Testing a trial state with one node for a well between two plateaus

(a) A particle on the line has H = −d²/dx² + V with V = −9 tanh³x + 60 tanh²x − tanh x (ħ²/2m = 1). E₀ < E₁ < … are its levels. Put t = tanh x ∈ (−1, 1), so that t′ = 1 − t² and V = −9t³ + 60t² − t, which tends to 70 on the left and 50 on the right. The state ψ = (t − 1/5)φ with φ = sech⁷x has as many nodes as the eigenfunction of E₁, and mean energy C. Prove or refute the claim E₁ ≤ C.
(b) A particle on the line has H = −d²/dx² + V with V = −9 tanh³x + 60 tanh²x − 4 tanh x (ħ²/2m = 1). Put t = tanh x ∈ (−1, 1), so that t′ = 1 − t² and V = −9t³ + 60t² − 4t, which tends to 73 on the left and 47 on the right. The state ψ = (t − 1/4)φ with φ = sech⁷x has as many nodes as the eigenfunction of E₁, and mean energy C. The rest is as in (a).
(c) A particle on the line has H = −d²/dx² + V with V = −9 tanh³x + 60 tanh²x − 9 tanh x (ħ²/2m = 1). Put t = tanh x ∈ (−1, 1), so that t′ = 1 − t² and V = −9t³ + 60t² − 9t, which tends to 78 on the left and 42 on the right. The state ψ = (t − 1/4)φ with φ = e^x·sech⁸x has as many nodes as the eigenfunction of E₁, and mean energy C. The rest is as in (a).

Bounds are rounded outwards (lower ones down, upper ones up), and C is rounded towards E₁. Gaps and percentages come from the rounded numbers as printed.

(a) The variational principle covers the trial state only if it is orthogonal to the exact lowest state. Here ψ′/φ = −8t² + 7t/5 + 1. Averaging over the normalized φ², (n + 14)⟨tⁿ⁺¹⟩ = n⟨tⁿ⁻¹⟩, so ⟨t⟩ = 0, ⟨t²⟩ = 1/15, ⟨t³⟩ = 0, ⟨t⁴⟩ = 1/85 and ⟨t⁵⟩ = 0. Then
  norm = ⟨t² − 2t/5 + 1/25⟩ = 1/15 + 1/25 = 8/75
  kinetic = ⟨64t⁴ − 112t³/5 − 351t²/25 + 14t/5 + 1⟩ = 64/85 − 117/125 + 1 = 1736/2125
  potential = ⟨−9t⁵ + 318t⁴/5 − 634t³/25 + 14t²/5 − t/25⟩ = 318/425 + 14/75 = 1192/1275
so C = (1736/2125 + 1192/1275)/(8/75) = 1396/85 < 16.43.

The Rosen–Morse potential V₀ = 56t² − 21t/4 has levels eₙ = 56 − (7 − n)² − (441/64)/(7 − n)² while 7 − n > √42/4, and a continuum from 203/4. Since
  V − V₀ + 3/4 = −9t³ + 4t² + 17t/4 + 3/4 = (1 − t)[9(t + 5/18)² + 1/18] ≥ 0
min–max gives E₁ ≥ 5071/256 − 3/4 = 4879/256. That exceeds C, so the claim is false.

A second Ritz value is always an upper bound. Take φ = e^(x/2) (sech x)^(13/2) and the orthogonal χ = (t − 1/13)φ. Matrix elements are taken as (g, Hh) = ∫(g′h′ + Vgh). Averaging over the normalized φ², (n + 13)⟨tⁿ⁺¹⟩ = n⟨tⁿ⁻¹⟩ + ⟨tⁿ⟩, so ⟨t⟩ = 1/13, ⟨t²⟩ = 1/13, ⟨t³⟩ = 1/65, ⟨t⁴⟩ = 1/65 and ⟨t⁵⟩ = 1/221. Then
  (φ, Hφ) = ⟨−9t³ + 409t²/4 − 15t/2 + 1/4⟩ = −9/65 + 409/52 − 15/26 + 1/4 = 37/5
  (φ, Hχ) = ⟨−9t⁴ + 5691t³/52 − 825t²/52 − 295t/52 + 25/52⟩ = −9/65 + 5691/3380 − 825/676 − 295/676 + 25/52 = 24/65
  (χ, Hχ) = ⟨−9t⁵ + 6117t⁴/52 − 4273t³/169 − 4365t²/338 + 324t/169 + 625/676⟩ = −9/221 + 6117/3380 − 4273/10985 − 4365/4394 + 324/2197 + 625/676 = 20954/14365
  ‖χ‖² = ⟨t² − 2t/13 + 1/169⟩ = 1/13 − 2/169 + 1/169 = 12/169
The Ritz values solve (E − 37/5)(E − 10477/510) = 48/25, so E₀ ≤ 14251/1020 − √((6703/1020)² + 48/25) < 7.26 and E₁ ≤ 14251/1020 + √((6703/1020)² + 48/25) < 20.69.

So 19.05 ≤ E₁ ≤ 20.69, a gap of 12% of the spacing E₁ − E₀ (13.4). Numerically (uncertified) E₁ ≈ 20.619. On the same scale the lower bound misses it by 12%, and the upper by 0.53%.

(b) Here ψ′/φ = −8t² + 7t/4 + 1. Averaging over the normalized φ², (n + 14)⟨tⁿ⁺¹⟩ = n⟨tⁿ⁻¹⟩, so ⟨t⟩ = 0, ⟨t²⟩ = 1/15, ⟨t³⟩ = 0, ⟨t⁴⟩ = 1/85 and ⟨t⁵⟩ = 0. Then
  norm = ⟨t² − t/2 + 1/16⟩ = 1/15 + 1/16 = 31/240
  kinetic = ⟨64t⁴ − 28t³ − 207t²/16 + 7t/2 + 1⟩ = 64/85 − 69/80 + 1 = 1211/1360
  potential = ⟨−9t⁵ + 129t⁴/2 − 553t³/16 + 23t²/4 − t/4⟩ = 129/170 + 23/60 = 233/204
so C = (1211/1360 + 233/204)/(31/240) = 8293/527 < 15.737.

The Rosen–Morse potential V₀ = 460t²/9 − 40t/9 has levels eₙ = 460/9 − (20/3 − n)² − (400/81)/(20/3 − n)² while 20/3 − n > 2√5/3, and a continuum from 140/3. Since
  V − V₀ + 1/5 = −9t³ + 80t²/9 + 4t/9 + 1/5 = (t + 1/30)²(427/45 − 9t) + (7673/40500 − 481t/2700) ≥ 0
min–max gives E₁ ≥ 49019/2601 − 1/5 = 242494/13005. That exceeds C, so the claim is false.

Take φ = e^(x/2) sech⁶x and the orthogonal χ = (t − 1/12)φ. Averaging over the normalized φ², (n + 12)⟨tⁿ⁺¹⟩ = n⟨tⁿ⁻¹⟩ + ⟨tⁿ⟩, so ⟨t⟩ = 1/12, ⟨t²⟩ = 1/12, ⟨t³⟩ = 1/56, ⟨t⁴⟩ = 1/56 and ⟨t⁵⟩ = 5/896. Then
  (φ, Hφ) = ⟨−9t³ + 96t² − 10t + 1/4⟩ = −9/56 + 8 − 5/6 + 1/4 = 1219/168
  (φ, Hχ) = ⟨−9t⁴ + 411t³/4 − 37t²/2 − 59t/12 + 23/48⟩ = −9/56 + 411/224 − 37/24 − 59/144 + 23/48 = 407/2016
  (χ, Hχ) = ⟨−9t⁵ + 221t⁴/2 − 449t³/16 − 34t²/3 + 17t/9 + 529/576⟩ = −45/896 + 221/112 − 449/896 − 17/18 + 17/108 + 529/576 = 671/432
  ‖χ‖² = ⟨t² − t/6 + 1/144⟩ = 1/12 − 1/72 + 1/144 = 11/144
The Ritz values solve (E − 1219/168)(E − 61/3) = 15059/28224, so E₀ ≤ 1545/112 − √((2197/336)² + 15059/28224) < 7.216 and E₁ ≤ 1545/112 + √((2197/336)² + 15059/28224) < 20.375.

So 18.646 ≤ E₁ ≤ 20.375, a gap of 13% of the spacing E₁ − E₀ (13.2). Numerically (uncertified) E₁ ≈ 20.3549. On the same scale the lower bound misses it by 13%, and the upper by 0.15%.

(c) Here ψ′/φ = −9t² + 3t + 3/4. Averaging over the normalized φ², (n + 16)⟨tⁿ⁺¹⟩ = n⟨tⁿ⁻¹⟩ + 2⟨tⁿ⟩, so ⟨t⟩ = 1/8, ⟨t²⟩ = 5/68, ⟨t³⟩ = 3/136, ⟨t⁴⟩ = 9/646 and ⟨t⁵⟩ = 15/2584. Then
  norm = ⟨t² − t/2 + 1/16⟩ = 5/68 − 1/16 + 1/16 = 5/68
  kinetic = ⟨81t⁴ − 54t³ − 9t²/2 + 9t/2 + 9/16⟩ = 729/646 − 81/68 − 45/136 + 9/16 + 9/16 = 945/1292
  potential = ⟨−9t⁵ + 129t⁴/2 − 633t³/16 + 33t²/4 − 9t/16⟩ = −135/2584 + 1161/1292 − 1899/2176 + 165/272 − 9/128 = 5271/10336
so C = (945/1292 + 5271/10336)/(5/68) = 12831/760 < 16.883.

The Rosen–Morse potential V₀ = 1927t²/36 − 205t/18 has levels eₙ = 1927/36 − (41/6 − n)² − (42025/1296)/(41/6 − n)² while 41/6 − n > √205/6, and a continuum from 1517/36. Since
  V − V₀ + 1/3 = −9t³ + 233t²/36 + 43t/18 + 1/3 = (t + 1/6)²(1049/116 − 9t) + (112/261)(t − 7/16)² ≥ 0
min–max gives E₁ ≥ 32717/1764 − 1/3 = 32129/1764. That exceeds C, so the claim is false.

Take φ = e^x·sech⁶x and the orthogonal χ = (t − 1/6)φ. Averaging over the normalized φ², (n + 12)⟨tⁿ⁺¹⟩ = n⟨tⁿ⁻¹⟩ + 2⟨tⁿ⟩, so ⟨t⟩ = 1/6, ⟨t²⟩ = 4/39, ⟨t³⟩ = 1/26, ⟨t⁴⟩ = 1/39 and ⟨t⁵⟩ = 1/78. Then
  (φ, Hφ) = ⟨−9t³ + 96t² − 21t + 1⟩ = −9/26 + 128/13 − 7/2 + 1 = 7
  (φ, Hχ) = ⟨−9t⁴ + 207t³/2 − 38t² − 3t/2 + 5/6⟩ = −3/13 + 207/52 − 152/39 − 1/4 + 5/6 = 17/39
  (χ, Hχ) = ⟨−9t⁵ + 112t⁴ − 229t³/4 − 3t² + 37t/12 + 25/36⟩ = −3/26 + 112/39 − 229/104 − 4/13 + 37/72 + 25/36 = 227/156
  ‖χ‖² = ⟨t² − t/3 + 1/36⟩ = 4/39 − 1/18 + 1/36 = 35/468
The Ritz values solve (E − 7)(E − 681/35) = 1156/455, so E₀ ≤ 463/35 − √((218/35)² + 1156/455) < 6.800 and E₁ ≤ 463/35 + √((218/35)² + 1156/455) < 19.658.

So 18.213 ≤ E₁ ≤ 19.658, a gap of 11% of the spacing E₁ − E₀ (12.9). Numerically (uncertified) E₁ ≈ 19.6465. On the same scale the lower bound misses it by 11%, and the upper by 0.089%.